An electron in a layer with image forces and an electric field: local-energy bounds

In effective atomic units, H = −½ d²/dz² − 0.25/z − z acts in the 1D continuum region 0 < z < 2, with ψ = 0 on both walls. The 1/z term is the attraction to an image charge. The electric force is 1, towards the right wall. Bound E, the lowest level, from both sides.

Bounds, including intermediate ones, are rounded outwards (lower ones down, upper ones up). Gaps and shortfalls come from the printed numbers.

The term −z is at least −2. Removing the wall at z = 2 lowers every level, to the Coulomb level n = 1, so E ≥ −0.25²/(2·1²) − 2 ≥ −2.032. A share 0.16 of the kinetic energy holds −0.25/z above its level n = 1, −0.03125/0.16. The other 0.84 sees the empty cavity, whose lowest level exceeds 1.233, so E ≥ 0.84·1.233 − 0.03125/0.16 − 2 ≥ −1.160. The tangent 0.25/z ≤ (3/32)/z² + 1/6 turns the empty cavity's Bessel order 1/2 into 1/4. That function's first positive zero exceeds 2.78, so E ≥ 2.78²/8 − 1/6 − 2 ≥ −1.201.

Put z = 2x and write ψ = f(x). On 0 < x < 1,
  Hf = [−x f″ − (1 + 16x²)f]/(8x).
The boundary conditions are f(0) = 0 and f(1) = 0. If f > 0 inside, E lies between the extremes of the local energy e = Hf/f (Barta). For e to stay finite, f needs f″(0) = −f′(0) and f″(1) = 0.

For f = a₀ + a₁x + a₂x² + a₃x³ + a₄x⁴ that means a₀ = 0, a₁ + 2a₂ = 0, a₀ + a₁ + a₂ + a₃ + a₄ = 0 and a₂ + 3a₃ + 6a₄ = 0, so f = 6x − 3x² − 7x³ + 4x⁴ = x(1 − x)(6 + 3x − 4x²). Then e = (45 − 92x − 48x² + 64x³)/(48 + 24x − 32x²), which is least at x = 1 and greatest at x = 0, so −0.775 ≤ E ≤ 0.9375.

Degree 5 allows:
  f = x(1 − x)(6 + 3x + 4x² − 6x³) = 6x − 3x² + x³ − 10x⁴ + 6x⁵,
  f′ = 6 − 6x + 3x² − 40x³ + 30x⁴,
  f″ = −6 + 6x − 120x² + 120x³,
  8x·Hf = −3x² + 23x³ − 62x⁴ − 22x⁵ + 160x⁶ − 96x⁷,
  e = (−3 + 20x − 42x² − 64x³ + 96x⁴)/(48 + 24x + 32x² − 48x³).
Expand both polynomials in x^j(1 − x)^(4 − j):
j | numerator | denominator | ratio
0 | −3 | 48 | −0.063
1 | 8 | 216 | 0.037
2 | 0 | 392 | 0.000
3 | −100 | 280 | −0.357
4 | 7 | 56 | 0.125
The denominators are positive, so f has no other zero and e is a weighted mean of the ratios. Rows 3 and 4, rounded outwards, prove −0.358 ≤ E ≤ 0.125. Subdivision sharpens that to −0.133 ≤ E ≤ 0.125, with e least near x = 0.71.

Degree 8 does better:
  f = x(1 − x)(10 + 5x + 7x² − 8x³ + x⁴ − 7x⁵ + 4x⁶) = 10x − 5x² + 2x³ − 15x⁴ + 9x⁵ − 8x⁶ + 11x⁷ − 4x⁸,
  f′ = 10 − 10x + 6x² − 60x³ + 45x⁴ − 48x⁵ + 77x⁶ − 32x⁷,
  f″ = −10 + 12x − 180x² + 180x³ − 240x⁴ + 462x⁵ − 224x⁶,
  8x·Hf = −7x² + 18x³ − 85x⁴ + 199x⁵ − 214x⁶ + 69x⁷ + 132x⁸ − 176x⁹ + 64x¹⁰,
  e = (−7 + 11x − 74x² + 125x³ − 89x⁴ − 20x⁵ + 112x⁶ − 64x⁷)/(80 + 40x + 56x² − 64x³ + 8x⁴ − 56x⁵ + 32x⁶).
Expand both polynomials in x^j(1 − x)^(7 − j):
j | numerator | denominator | ratio
0 | −7 | 80 | −0.0875
1 | −38 | 600 | −0.0633
2 | −155 | 1976 | −0.0784
3 | −325 | 3616 | −0.0899
4 | −354 | 3912 | −0.0905
5 | −259 | 2424 | −0.1068
6 | −48 | 768 | −0.0625
7 | −6 | 96 | −0.0625
Rows 5 and 6, rounded outwards, prove −0.1069 ≤ E ≤ −0.0625. Subdivision sharpens that to −0.0895 ≤ E ≤ −0.0625, with e least near x = 0.58.

The next level is Δ ≈ 3.64 higher. Polynomials fitted to flatten e about a numerical solution's energy, checked exactly, give:
degree | lower | upper | gap/Δ | seconds
6 | −0.16 | 0.00 | 0.044 | 0.008
8 | −0.0865 | −0.0832 | 9.1e-4 | 0.009
10 | −0.08493 | −0.08479 | 3.8e-5 | 0.02
12 | −0.0848648 | −0.0848607 | 1.1e-6 | 0.02
15 | −0.0848627815 | −0.0848627743 | 2.0e-9 | 0.03

At E ≈ −0.08486 the eigenfunction's series begins x − 0.5x² + 0.196x³ − 1.38x⁴ + 0.476x⁵, and f/10 begins x − 0.5x² + 0.2x³ − 1.5x⁴ + 0.9x⁵. The printed f of degree 8 has ⟨z⟩ ≈ 1.043, against 1.043 for the eigenfunction (both uncertified). Its bounds are 0.0074 Δ apart, while its mean energy is only 6.1e-7 Δ above E (from unrounded values). The comparison bounds fall short of the best upper bound by 0.53 Δ (free atom), 0.30 Δ (shared kinetic energy) and 0.31 Δ (inverse-square tangent).

The lowest level of H + gz is concave in g, with slope ⟨z⟩. Local-energy bounds put it above −0.0744352 at g = 0.01, above −0.0952977 at g = −0.01 and below −0.0848627 at g = 0. The two chords give 1.04275 ≤ ⟨z⟩ ≤ 1.04350.